Weighted clusters for the spin-1/2 XXZ model on the kagome lattice with bonds across the hexagons, J = (−1, −0.2), Δ = −2

Spins 1/2 sit on the infinite kagome lattice with bonds across the hexagons. Its 2D cell has three sites (A1 to A3), and A2(0,1) is A2 shifted by (0,1) cells. Each cell's nine bonds form two symmetry classes:
class 1, J₁ = −1: A1–A2, A1–A2(0,1), A1–A3, A1–A3(−1,1), A2–A3, A2–A3(−1,0) (making a connected net)
class 2, J₂ = −0.2: A1–A1(1,0), A2–A2(1,−1), A3–A3(0,1) (diameters of the hexagons, making chains)
H = Σ J (SˣᵢSˣⱼ + SʸᵢSʸⱼ + Δ SᶻᵢSᶻⱼ) counts each bond once, with Δ = −2 and ħ = 1. Bound the ground-state energy per site, e.

Bounds are rounded outwards (lower ones down, upper ones up). Unless stated otherwise, gaps and percentages come from the printed numbers.

Let t₁, t₂ be the means of ⟨SˣSˣ + SʸSʸ⟩ over each class and z₁, z₂ those of ⟨SᶻSᶻ⟩ over each class. Then e = −2t₁ − 0.2 t₂ + 4z₁ + 0.4 z₂. One bond splits by its total Sᶻ, with levels −1, 0, 0.5 in class 1; −0.2, 0, 0.1 in class 2. Term by term, e ≥ −2 × 1 − 0.2 = −2.2000.

Any state bounds e from above. These repeat a unit along the given cell vectors, perhaps with commuting or disjoint gates on top, so that interval arithmetic can evaluate them on the infinite lattice.
optimized unit | repeated by | e ≤
six unentangled spins | (1,0) (1,−2) | −0.5555
six spins with 18 commuting gates exp(−iθSᶻSᶻ), one a bond, in local axes | (1,0) (1,−2) | −0.7903
one 15-site cluster | (2,−3) (1,1) | −0.7522
one 15-site cluster joined by three 4-site and one 3-site gate | (2,−3) (1,1) | −0.8093

For Anderson's cluster bound, spread one cell's total couplings, −6 for t₁, −0.6 for t₂, 12 for z₁ and 1.2 for z₂, over the matching terms in a cluster, to make an operator W. Averaged over its symmetry copies, ⟨W⟩ = 3e in the ground state, so e ≥ λ/3 for its lowest eigenvalue λ. The weights can be tuned, and other terms added with weights that cancel over equivalent places, since neither changes that average. These are six of 48 clusters tried with tuned weights, each the best trade-off of bound and simplicity in its size range, except II, picked as a weaker contrast:
I, a class-1 triangle with two of its twelve neighbours: A1, A2, A3, A2(1,0), A2(0,1)
II, a square with two of its twelve neighbours: A1, A3, A3(0,1), A1(1,0), A2(1,0), A2(0,1)
III, A1 with its six neighbours: A1, A1(1,0), A1(−1,0), A2, A3, A2(0,1), A3(−1,1)
IV, a class-1 triangle with six of its twelve neighbours: A1, A2, A3, A2(1,0), A2(0,1), A1(1,0), A3(0,1), A1(1,−1), A3(−1,1)
V, a square with eight of its twelve neighbours: A1, A3, A3(0,1), A1(1,0), A2(1,0), A2(0,1), A2, A2(1,1), A1(0,1), A3(1,0), A1(1,−1), A3(−1,1)
VI, a square with eight of its twelve neighbours and two further sites: A1, A3, A3(0,1), A1(1,0), A2(1,0), A2(0,1), A2, A2(1,1), A2(2,−1), A2(−1,2), A1(0,1), A3(1,0), A1(1,−1), A3(−1,1)

The table has certified lower bounds on e, with the number of free weights in brackets. The gap is from a row's best bound to the best trial state's energy, relative to that energy's magnitude, 0.8093.
cluster | sites | bonds by class | equal weights | tuned weights | added pair terms | added four-site terms | gap | seconds
I | 5 | 5+1 | −1.1166 | −0.9932 (4) | none free | none free | 23% | 0.1
II | 6 | 6+3 | −1.3650 | none free | none free | none free | 69% | 0.1
III | 7 | 6+2 | −1.0115 | −0.8986 (2) | −0.8979 (4) | none free | 11% | 0.2
IV | 9 | 12+3 | −0.9809 | −0.8812 (14) | −0.8768 (28) | not run | 8.3% | 0.5
V | 12 | 18+3 | −0.9023 | −0.8699 (2) | −0.8666 (4) | −0.8656 (15) | 7.0% | 2
VI | 14 | 18+5 | −0.8968 | −0.8619 (12) | −0.8526 (34) | not run | 5.4% | 12
On VI, tuned weights close 40% of the gap from −0.8968 and added pair terms 11%. The 5 sites of I beat the 6 of II by 0.3718.

Number the sites of VI from 1 to 14. Each row's terms share its weight evenly.
for | terms | equal weight | mean in a ground state of that W | tuned weight
t₁ | 1–2, 3–4 | −2/3 | 0.222 | −1.2
t₁ | 1–6, 2–5, 3–6, 4–5 | −4/3 | 0.220 | −3.1
t₁ | 1–7, 2–7, 3–8, 4–8 | −4/3 | 0.306 | −0.6
t₁ | 1–14, 2–13, 3–11, 4–12 | −4/3 | 0.313 | 0.1
t₁ | 5–12, 5–13, 6–11, 6–14 | −4/3 | 0.298 | −1.2
t₂ | 1–4, 2–3 | −0.24 | 0.157 | 0.1
t₂ | 5–6 | −0.12 | 0.158 | −0.5
t₂ | 5–9, 6–10 | −0.24 | 0.208 | −0.2
z₁ | 1–2, 3–4 | 4/3 | −0.034 | 0.6
z₁ | 1–6, 2–5, 3–6, 4–5 | 8/3 | −0.034 | 3
z₁ | 1–7, 2–7, 3–8, 4–8 | 8/3 | −0.093 | 1.6
z₁ | 1–14, 2–13, 3–11, 4–12 | 8/3 | −0.097 | 3.3
z₁ | 5–12, 5–13, 6–11, 6–14 | 8/3 | −0.085 | 3.5
z₂ | 1–4, 2–3 | 0.48 | −0.029 | 0.6
z₂ | 5–6 | 0.24 | −0.032 | 0.2
z₂ | 5–9, 6–10 | 0.48 | −0.058 | 0.4
Equal weights let z₁ be −0.097 on 1–14 but −0.034 on the equivalent 1–6. Tuning gives these two terms the weights 0.83 and 0.75, and both means become −0.069 in a mixture of the tuned W's lowest states. For total Sᶻ = 0, 1, 2, 3, 4, W's lowest levels are −2.5861, −2.5786, −2.5508, −2.4594, −2.1313, and no other sector goes below the least of them. With these rounded weights, interval Cholesky factorization proves W ≥ −2.5861, so e ≥ −0.8621. The table's −0.8619 comes from a separate certificate, with the weights tuned to seven decimals.

That optimum still tells apart operators that the lattice makes equivalent. Added terms equalize the sets (a), (b) and (c) in turn, each the best of up to four tried, using eleven of the 22 further free weights.
set | added terms | mean just before its turn | weight
(a) | SˣSˣ + SʸSʸ on 1–3, 2–4 | 0.181 | 0.214
(a) | SˣSˣ + SʸSʸ on 1–5, 2–6, 3–5, 4–6 | 0.177 | −1.101
(a) | SˣSˣ + SʸSʸ on 7–13, 7–14, 8–11, 8–12 | 0.199 | 0.08
(a) | SˣSˣ + SʸSʸ on 9–12, 9–13, 10–11, 10–14 | 0.203 | 0.417
(a) | SˣSˣ + SʸSʸ on 11–14, 12–13 | 0.204 | 0.39
(b) | Sᶻ₁Sᶻ₃, Sᶻ₂Sᶻ₄ | 0.014 | −0.001
(b) | Sᶻ₁Sᶻ₅, Sᶻ₄Sᶻ₆, Sᶻ₃Sᶻ₅, Sᶻ₂Sᶻ₆ | 0.013 | −0.674
(b) | Sᶻ₇Sᶻ₁₄, Sᶻ₈Sᶻ₁₂, Sᶻ₈Sᶻ₁₁, Sᶻ₇Sᶻ₁₃ | 0.024 | 0.458
(b) | Sᶻ₉Sᶻ₁₂, Sᶻ₁₀Sᶻ₁₄, Sᶻ₁₀Sᶻ₁₁, Sᶻ₉Sᶻ₁₃ | 0.024 | 0.166
(b) | Sᶻ₁₁Sᶻ₁₄, Sᶻ₁₂Sᶻ₁₃ | 0.032 | 0.051
(c) | SˣSˣ + SʸSʸ on 1–8, 2–8, 3–7, 4–7 | 0.171 | −0.207
(c) | SˣSˣ + SʸSʸ on 1–10, 2–9, 3–10, 4–9 | 0.166 | −0.371
(c) | SˣSˣ + SʸSʸ on 1–12, 2–11, 3–13, 4–14 | 0.181 | 0.165
(c) | SˣSˣ + SʸSʸ on 5–11, 5–14, 6–12, 6–13 | 0.178 | 0.413
The 16 earlier weights are now −0.594, −3.167, 0.025, −0.116, −2.148, 0.029, −0.321, −0.308, 1.412, 2.625, 3.224, 2.236, 2.503, 0.315, 0.346, 0.539. With this rounding, W ≥ −2.5632, so e ≥ −0.8544, a gain of 0.0077. With unrounded weights, the three steps bring 59%, 25% and 16% of the gain. The table's −0.8526 comes from a separate certificate, with all 34 free weights tuned to seven decimals.

The best lower bound is the table's entry for VI with added pair terms, whose certificate isn't printed. So −0.8526 ≤ e ≤ −0.8093, which is 0.2538 to 0.2971 below the unentangled state's −0.5555. Diagonalizing 15 sites with periods (2,−3) (1,1) gives an uncertified −0.8372.
uncertified mean | optimum of cluster VI | best trial state | difference × coefficient in e
t₁ | 0.2647 | 0.2591 | 0.0112
t₂ | 0.1873 | 0.1627 | 0.0049
z₁ | −0.0679 | −0.0635 | 0.0176
z₂ | −0.0351 | −0.0115 | 0.0094
The last column adds up to 0.0431, which differs from cluster VI's gap of 0.0433 owing to rounding.

Retuning cluster V, without added terms, at other values of Δ gives these bounds, beside its uncertified means:
Δ | e ≥ | t₁ | t₂ | z₁ | z₂
−3.5 | −1.1086 | 0.24 | 0.19 | −0.08 | −0.08
−3 | −1.0256 | 0.25 | 0.19 | −0.07 | −0.07
−2.5 | −0.9458 | 0.26 | 0.20 | −0.07 | −0.06
−1.5 | −0.7987 | 0.28 | 0.21 | −0.06 | −0.04
−1 | −0.7331 | 0.28 | 0.22 | −0.06 | −0.03
0 | −0.6231 | 0.29 | 0.25 | −0.04 | −0.02
Used as a trial state at another Δ, the original ground state has energy e + (−2z₁ − 0.2 z₂)(Δ + 2), which can't be below that row's bound. Since e ≤ −0.8093, Δ = 0 gives 2z₁ + 0.2 z₂ ≤ (−0.6231 + 0.8093)/(−2) ≤ −0.093 and Δ = −3.5 gives 2z₁ + 0.2 z₂ ≥ (−1.1086 + 0.8093)/1.5 ≥ −0.200.